Bound states of a waveguide junction with three leads

· · · · · · ↑
· · · A · B C
· · D E F G ·
· H I J · · ·
← K · L M · ·
· · · ↓ · · ·

The lettered columns are 2, 3, 3, 3, 3 and 2 wide, and the rows, from the top, 2, 2, 2 and 2 high. Each arrow continues its row or column to infinity. With hard walls, bound the eigenvalues λₙ of −∇² below the continuum.

Bounds are rounded outwards (lower ones down, upper ones up). Gaps and binding energies come from the printed numbers.

The leads are 2 and 3 wide, so the continuum's edge is π²/9 = 1.096623. Hersch's method gives each shared border its own number p, and adds p∫ψ² over that border to the energy on one side and −p∫ψ² on the other, which changes nothing in total. Each piece then separates into intervals with these Robin coefficients at their ends (∞ at walls), and λ₁ is at least the lowest piece's level. The table gives each interval's two coefficients and its ground state, with rounded constants and coordinates measured within the piece, and adds up the exact levels, each rounded down.

piece | x ends: ground state | y ends: ground state | level ≥
A | (∞, ∞): sin(πx/3) | (−0.79, ∞): sinh(0.699(2−y)) | 1.096 − 0.489 = 0.607
B | (∞, 0.97): sin(0.814x) | (−0.54, ∞): sinh(0.247(2−y)) | 0.663 − 0.061 = 0.602
C | (−0.97, ∞): sinh(0.923(2−x)) | (∞, 1.37): sin(1.21y) | −0.852 + 1.462 = 0.610
D | (∞, −0.26): sin(0.265x) | (−0.09, ∞): sin(0.724(2−y)) | 0.070 + 0.523 = 0.593
E | (0.26, 1.36): sin(0.545(3−x) + 0.38) | (0.07, 0.79): cos(0.547y − 0.13) | 0.296 + 0.298 = 0.594
F | (−1.36, 0.7): cosh(1.36(3−x) + 0.57) | (∞, ∞): sin(πy/2) | −1.851 + 2.467 = 0.616
G | (−0.7, ∞): sinh(0.676(3−x)) | (∞, 0.54): sin(1.03y) | −0.458 + 1.055 = 0.597
H | (∞, −0.89): sinh(0.827x) | (0.97, ∞): sin(1.14(2−y)) | −0.685 + 1.295 = 0.610
I | (0.89, −0.37): sinh(0.324x + 0.38) | (∞, 0.09): sin(0.839y) | −0.105 + 0.703 = 0.598
J | (0.37, ∞): sin(0.688(3−x)) | (0.43, −0.07): cos(0.347y − 0.89) | 0.473 + 0.120 = 0.593
K | (1.37, ∞): sin(1.21(2−x)) | (∞, −0.97): sinh(0.923y) | 1.462 − 0.852 = 0.610
L | (∞, 1.36): sin(0.859x) | (0.71, −0.43): sinh(0.374y + 0.59) | 0.738 − 0.141 = 0.597
M | (−1.36, ∞): sinh(1.36(3−x)) | (∞, ∞): sin(πy/2) | −1.848 + 2.467 = 0.619

The leads at C and K, with p = −1.37, have π²/4 − 1.37² ≥ 0.590 and the lead at L, with p = −0.71, has π²/9 − 0.71² ≥ 0.592. So λ₁ ≥ 0.590.

Cutting off a lead 1.5 widths down with a Robin wall of coefficient κ leaves a tail that costs at least its threshold minus κ². So λₙ is at least the smaller of that and the cut region's n-th level, which finite elements bound by Lehmann–Goerisch. The same functions, with tails that decay at the rate κ, give upper bounds. Binding is the edge minus the upper bound.

n | widest lead's κ | lower | upper | binding/edge | gap/binding
1 | 0.6521 | 0.671218 | 0.671230 | 38.8% | 0.0028%
2 | 0.08275 | 1.089739 | 1.089767 | 0.63% | 0.41%

Neumann cuts at the arrows' tails (Robin ones in narrower leads) leave level 3 at or above 1.336, so exactly two levels lie below the edge. The maps give the trial probabilities in percent (uncertified), with the sign of ψ, or ± where both signs matter.

n = 1, with 1% in the leads:
 ·  ·  3  · <1 <1
 · 13 33  1 <1  ·
<1 14 30  ·  ·  ·
<1  ·  5 <1  ·  ·

n = 2, with 69% in the leads:
  ·   ·  −1   ·  <1  <1
  ·  −2  −2  <1  <1   ·
 <1  −1  +3   ·   ·   ·
 <1   · +21  +1   ·   ·